Ising model on the star lattice, with J₁, J₂, J₃ and J₅

The infinite star lattice has sites (0,−5), (−5,0), (5,0), (3,1), (1,3), (0,5), repeated with periods (4,4) and (−4,8), with metric R² = x² + xy + y². Each site has a spin σ = ±1, and H = Σ J σᵢσⱼ, counting each pair once, with couplings labelled by symmetry class.

class | R² | example | pairs per site
1 | 3 | (5,0) to (3,1) | 1
2 | 4 | (3,1) to (1,3) | 1/2
3 | 13 | (5,0) to (1,3) | 2
5 | 27 | (7,0) to (1,3) | 1

Bound the ground-state energy per site, E₀, for (J₁, J₂, J₃, J₅) = (4, 1, 1, 2), (−8, −3, 1, 1), (3, −1, −1, −1), (3, 1, 1, −1) and (−10, −1, −2, 1).

With spatial averages C = ⟨σᵢσⱼ⟩, the energy per site is E = J₁C₁ + (1/2)J₂C₂ + 2J₃C₃ + J₅C₅. An inequality that holds in every state of a small cluster can be averaged over all the cluster's symmetry images. That makes it a linear constraint on these moments in any configuration, periodic or not. Below, a, b, c, … are the values on a cluster's sites, in order, and brackets give the classes of their pairs. Each step adds a constraint that the last optimum violates, and minimizes E again. The steps were picked from a wider search, with the final certificate known.

For (4, 1, 1, 2), E = 4C₁ + (1/2)C₂ + 2C₃ + 2C₅. Term by term, E ≥ −17/2 at the moments (C₁, C₂, C₃, C₅) = (−1, −1, −1, −1).
On the equilateral triangle a (4,−1), b (5,0), c (3,1) [all pairs in class 1], ⟨(a+b+c)²⟩ = 3 + 6C₁ ≥ 1, as the sum is odd, so L₁ = 1 + 3C₁ ≥ 0. It was −2 at the last optimum; now linear programming gives E ≥ −35/6 at (−1/3, −1, −1, −1).
On the triangle a (4,−1), b (7,0), c (1,3) [ab, ac in class 3; bc in 5], (a+b+c)² ≥ 1 gives L₂ = 1 + 2C₃ + C₅ ≥ 0. It was −2; now E ≥ −23/6 at (−1/3, −1, 0, −1).
On (4,−3), (7,0), (1,3) [all pairs in class 5], (a+b+c)² ≥ 1 gives L₃ = 1 + 3C₅ ≥ 0. It was −2; now E ≥ −19/6 at (−1/3, −1, −1/3, −1/3).
On (5,0), (3,1), (1,3) [ab in 1; bc in 2; ac in 3], (a+b+c)² ≥ 1 gives L₄ = 1 + C₁ + C₂ + C₃ ≥ 0. It was −2/3; now E ≥ −17/6 at (−1/3, −1/3, −1/3, −1/3).
On a (4,−1), b (5,0), c (7,0), d (3,1), e (1,3) [ab, ad, bd in 1; bc, de in 2; ac, ae, be, cd in 3; ce in 5], ⟨(a+b+c+d+e)²⟩ = 5 + 6C₁ + 4C₂ + 8C₃ + 2C₅ ≥ 1, so L₅ = 2 + 3C₁ + 2C₂ + 4C₃ + C₅ ≥ 0. It was −4/3; now E ≥ −5/2 at (−1/3, 1/3, −1/3, −1/3).
The certificate is E + 5/2 = (13/12)L₁ + (1/2)L₂ + (5/12)L₃ + (1/4)L₅, in which no term is negative. From above, a search of periodic cells suggests σ = −1 only where 4x − y ≡ 4, 5, 8 mod 12 (6-site cell). Per cell 4 of 6, 1 of 3, 8 of 12 and 4 of 6 pairs are antiparallel, which matches the optimum, so E₀ = −5/2.
Relative to the ordering energy (a uniformly random configuration’s energy minus this one’s), 5/2, the gap went 240%, 133%, 53%, 27%, 13%, 0, and dropping one constraint reopens it to 80% (L₁), 13% (L₂), 33% (L₃) or 13% (L₅). For general couplings the multipliers are (4J₁ − 3J₂)/12 on L₁, (2J₃ − J₂)/2 on L₂, (J₂ − 4J₃ + 4J₅)/12 on L₃ and J₂/4 on L₅. Varying J₅ alone, the proof holds for J₅ ≥ 3/4.

For (−8, −3, 1, 1), E = −8C₁ − (3/2)C₂ + 2C₃ + C₅. With L₁ to L₅, E ≥ −21/2 at (1, 1, −1, 1).
On the sites of L₄, (a−b+c)² ≥ 1 gives L₆ = 1 − C₁ − C₂ + C₃ ≥ 0. It was −2; now E ≥ −17/2 at (1, −1/3, −1/3, −1/3).
The certificate is E + 17/2 = (1/4)L₂ + (1/4)L₃ + (3/2)L₆ + (13/2)(1 − C₁). Take σ = −1 only where x + y ≡ 0, 1, 7 mod 8 (12-site cell). Per cell 0 of 12, 4 of 6, 16 of 24 and 8 of 12 pairs are antiparallel, which matches the optimum, so E₀ = −17/2.
Relative to the ordering energy, 17/2, the gap went 24%, 0, and dropping one constraint reopens it to 2.6% (L₂), 5.9% (L₃) or 24% (L₆). As C₂ = −1/3 + (1/2)L₂ − (1/6)L₃ − L₆ + (1 − C₁), any configuration within ε of E₀ has −1/3 − (2/3)ε ≤ C₂ ≤ −1/3 + 2ε.

For (3, −1, −1, −1), E = 3C₁ − (1/2)C₂ − 2C₃ − C₅. With L₁ to L₆, E ≥ −9/2 at (−1/3, 1, 1, 1).
On the sites of L₄, (a+b−c)² ≥ 1 gives L₇ = 1 + C₁ − C₂ − C₃ ≥ 0. It was −4/3; now E ≥ −23/6 at (−1/3, −1/3, 1, 1).
On (7,0), (3,1), (1,3) [bc in 2; ab in 3; ac in 5], (b+c−a)² ≥ 1 gives L₈ = 1 + C₂ − C₃ − C₅ ≥ 0. It was −4/3; now E ≥ −17/6 at (−1/3, 1/3, 1/3, 1).
The certificate is E + 17/6 = (7/12)L₁ + (5/4)L₇ + (3/4)L₈ + (1/4)(1 − C₅). Take σ = −1 only where x − y ≡ 1, 2, 3 mod 8 (12-site cell). Per cell 8 of 12, 2 of 6, 8 of 24 and 0 of 12 pairs are antiparallel, which matches the optimum, so E₀ = −17/6.
Relative to the ordering energy, 17/6, the gap went 59%, 35%, 0, and dropping one constraint reopens it to 41% (L₁), 59% (L₇) or 35% (L₈). The simpler choice of σ = −1 only where x + y ≡ 1 mod 4 (6-site cell) has moments (−1/3, −1/3, 1/3, −1/3), so the certificate's nonzero terms are L₇ = 2/3, L₈ = 2/3 and 1 − C₅ = 4/3, and it lies (5/4)·(2/3) + (3/4)·(2/3) + (1/4)·(4/3) = 5/3 above the lower bound.

For (3, 1, 1, −1), E = 3C₁ + (1/2)C₂ + 2C₃ − C₅. With L₁ to L₈, E ≥ −59/18 at (−1/3, 5/9, −7/9, 1).
On the sites of L₈, (a+b−c)² ≥ 1 gives L₉ = 1 − C₂ + C₃ − C₅ ≥ 0. It was −4/3; now E ≥ −17/6 at (−1/3, −1/3, −1/3, 1).
The certificate is E + 17/6 = (7/12)L₁ + (5/4)L₄ + (3/4)L₉ + (1/4)(1 − C₅). Take σ = −1 only where x + y ≡ 0, 3, 5 mod 8 (12-site cell). Per cell 8 of 12, 4 of 6, 16 of 24 and 0 of 12 pairs are antiparallel, which matches the optimum, so E₀ = −17/6.
Relative to the ordering energy, 17/6, the gap went 16%, 0, and dropping one constraint reopens it to 41% (L₁) or 16% (L₉). Dropping just L₄ costs nothing. For general couplings the multipliers are (4J₁ − J₂ − 4J₃)/12 on L₁, (J₂ + 4J₃)/4 on L₄, (4J₃ − J₂)/4 on L₉ and (J₂ − 4J₃ − 4J₅)/4 on (1 − C₅). Varying J₃ alone, the proof holds for 1/4 ≤ J₃ ≤ 5/4.

For (−10, −1, −2, 1), E = −10C₁ − (1/2)C₂ − 4C₃ + C₅. With L₁ to L₉, E ≥ −89/6 at (1, 1, 1, −1/3).
On the sites of L₈, (a−b+c)² ≥ 1 gives L₁₀ = 1 − C₂ − C₃ + C₅ ≥ 0. It was −4/3; now E ≥ −85/6 at (1, −1/3, 1, −1/3).
On the sites of L₄, (b+c−a)² ≥ 1 gives L₁₁ = 1 − C₁ + C₂ − C₃ ≥ 0. It was −4/3; now E ≥ −27/2 at (1, 1, 1, 1).
The certificate is E + 27/2 = L₁₀ + (1/2)L₁₁ + (19/2)(1 − C₁) + (5/2)(1 − C₃). Take σ = +1 everywhere. Per cell 0 of 6, 0 of 3, 0 of 12 and 0 of 6 pairs are antiparallel, which matches the optimum, so E₀ = −27/2.
Relative to the ordering energy, 27/2, the gap went 9.9%, 4.9%, 0, and dropping one constraint reopens it to 9.9% (L₁₀) or 4.9% (L₁₁). As C₅ = 1 + L₁₀ + L₁₁ − (1 − C₁) − 2(1 − C₃), and C₅ ≤ 1 always, any configuration within ε of E₀ has 1 − (4/5)ε ≤ C₅ ≤ 1.

The searches whose results were kept took 0.5 s.